Certifying the spin gap of a Möbius ladder with 6 rungs in the attractive Hubbard model

The 12 sites have one orbital each, and the 18 bonds are 1–2–…–12, 1–7, 1–12, 2–8, 3–9, 4–10, 5–11 and 6–12. The Hamiltonian is H = −t Σ hᵢⱼ + U Σ nᵢ↑nᵢ↓, where hᵢⱼ = Σσ (c†ᵢσ cⱼσ + h.c.) hops along a bond. Here t = −1 and U = −2, so energies are in units of |t|.

For 12 electrons in this finite lattice model, E(S) is the lowest energy with total spin S. Which spin lies lowest, and by how much?

Bounds are rounded outwards (lower ones down, upper ones up). Gaps and percentages come from the rounded numbers.

The one-electron levels are −2.732 (twice), −1 (three times), 0 (twice), 0.732 (twice), 2 (twice) and 3, so 12 free electrons leave an open shell, with two in the two orbitals at 0. That level is spanned by |1⟩ − |2⟩ + |4⟩ − |5⟩ + |7⟩ − |8⟩ + |10⟩ − |11⟩ and |1⟩ − |3⟩ + |4⟩ − |6⟩ + |7⟩ − |9⟩ + |10⟩ − |12⟩. Lieb's theorem for attraction gives a singlet ground state, but not the size of the gap. The table has the first four of the seven possible spins.

S | multiplets | free electrons | E(S) ≤ (Lanczos vector)
0 | 226,512 | −16.93 | −23.926
1 | 382,239 | −16.93 | −23.382
2 | 196,625 | −15.20 | −21.054
3 | 44,044 | −13.46 | −18.302

The trial states suggest Δ = E(1) − E(0) ≈ 0.544, but a positive lower bound on Δ needs a lower bound on E(1) above −23.926. We minimize ⟨H⟩ over moments for which ⟨A†B⟩ is a positive semidefinite matrix, and verify the dual solution in interval arithmetic. The sector enters as ⟨A†Z⟩ = 0 for Z = Σnᵢ − 12 and the total Sᶻ − S and S⁺, which annihilate a multiplet's top state. Moments are averaged over the 24 permutations of the sites that preserve H. Rung 0 draws A and B from 1, cᵢσ, nᵢ, nᵢ↑nᵢ↓, cᵢ↑cᵢ↓ and the spins Sᵢ, and each later rung adds a family, all together with adjoints, spin-rotated images and i ↔ j.

rung | added | moments | seconds | E(0) ≥ | E(1) ≥ | Δ ≥ | Δ ≤
0 | – | 38 and 63 | 0.1 | −28.929 | −26.929 | −3.003 | 5.547
1 | nᵢ↓cᵢ↑ on the 12 sites | 50 and 87 | 0.1 | −24.846 | −24.106 | −0.180 | 1.464
2 | c†ⱼ↓cᵢ↑cᵢ↓ on the 18 bonds | 112 and 210 | 0.3 | −24.786 | −24.046 | −0.120 | 1.404
3 | nᵢcⱼ↑ on the 18 bonds | 214 and 411 | 0.8 | −24.364 | −23.724 | 0.202 | 0.982
4 | c†c and cc on all 66 pairs (the D, Q and G conditions) | 469 and 1079 | 18 | −24.187 | −23.578 | 0.348 | 0.805
5 | c†ₖ↓cᵢ↑cᵢ↓ on the 24 pairs i, k two bonds apart | 640 and 1420 | 20 | −24.136 | −23.546 | 0.380 | 0.754
6 | nᵢcₖ↑ on the 24 pairs i, k two bonds apart | 842 and 1821 | 34 | −24.107 | −23.524 | 0.402 | 0.725
7 | Sᶻᵢcⱼ↑ + S⁻ᵢcⱼ↓ on the 18 bonds | 1065 and 2280 | 48 | −24.087 | −23.507 | 0.419 | 0.705

Rung 3 is the first to prove Δ > 0, and the last bracket is 53% as wide as the expected gap. For the other spins, rung 0 without the condition on S⁺ gives E(S) ≥ −23.197 for all S ≥ 2. So the ground state is a singlet, and these bounds put every other spin at least 0.419 higher. The differences of each rung's two lower bounds, 0.740, 0.740, 0.640, 0.609, 0.590, 0.583 and 0.580 from rung 1 on, are only estimates. At rung 6, a rotation-invariant mixture with only ⟨S²⟩ ≥ 2 has 842 moments and gives E(1) ≥ −23.820, a loss of 0.296. Keeping Sᶻ = 1 but dropping the condition on S⁺ gives −23.524, with no loss at these digits.

Some uncertified moments at rung 7, beside the symmetry-averaged trial states', are:

moment | S = 0, optimum | S = 0, trial | S = 1, optimum | S = 1, trial
⟨Sᶻ₁⟩ | 0.000 | 0.000 | 0.083 | 0.083
⟨h₁₂⟩ | −1.004 | −1.011 | −1.018 | −1.032
⟨h₁₇⟩ | −0.661 | −0.663 | −0.662 | −0.658
electrons per orbital at −1.000 | 1.904 | 1.916 | 1.927 | 1.946
electrons per orbital at 0.000 | 0.994 | 0.994 | 0.990 | 0.997
electrons per orbital at 0.732 | 0.122 | 0.107 | 0.096 | 0.064
electrons per orbital at 2.000 | 0.045 | 0.041 | 0.040 | 0.033

For other values of U the first rungs give these lower bounds on Δ.

U | E(0) ≤ | E(1) ≤ | difference | rung 1 | rung 2 | rung 3 | rung 4 | rung 5 | rung 6 | rung 7
−8 | −53.127 | −48.459 | 4.668 | 1.925 | 2.127 | 3.290 | 3.358 | 3.520 | 3.631 | 3.687
1 | −14.115 | −14.174 | −0.059 | −0.297 | −0.282 | −0.236 | −0.119 | −0.110 | −0.105 | −0.097
2 | −11.682 | −11.764 | −0.082 | −0.848 | −0.817 | −0.728 | −0.350 | −0.330 | −0.317 | −0.260
4 | −8.297 | −8.145 | 0.152 | −1.539 | −1.491 | −1.311 | −0.722 | −0.696 | −0.684 | −0.410
8 | −5.038 | −4.788 | 0.250 | −1.581 | −1.532 | −1.190 | −0.853 | −0.827 | −0.810 | −0.331
16 | −2.736 | −2.560 | 0.176 | −1.022 | −0.997 | −0.739 | −0.605 | −0.581 | −0.554 | −0.159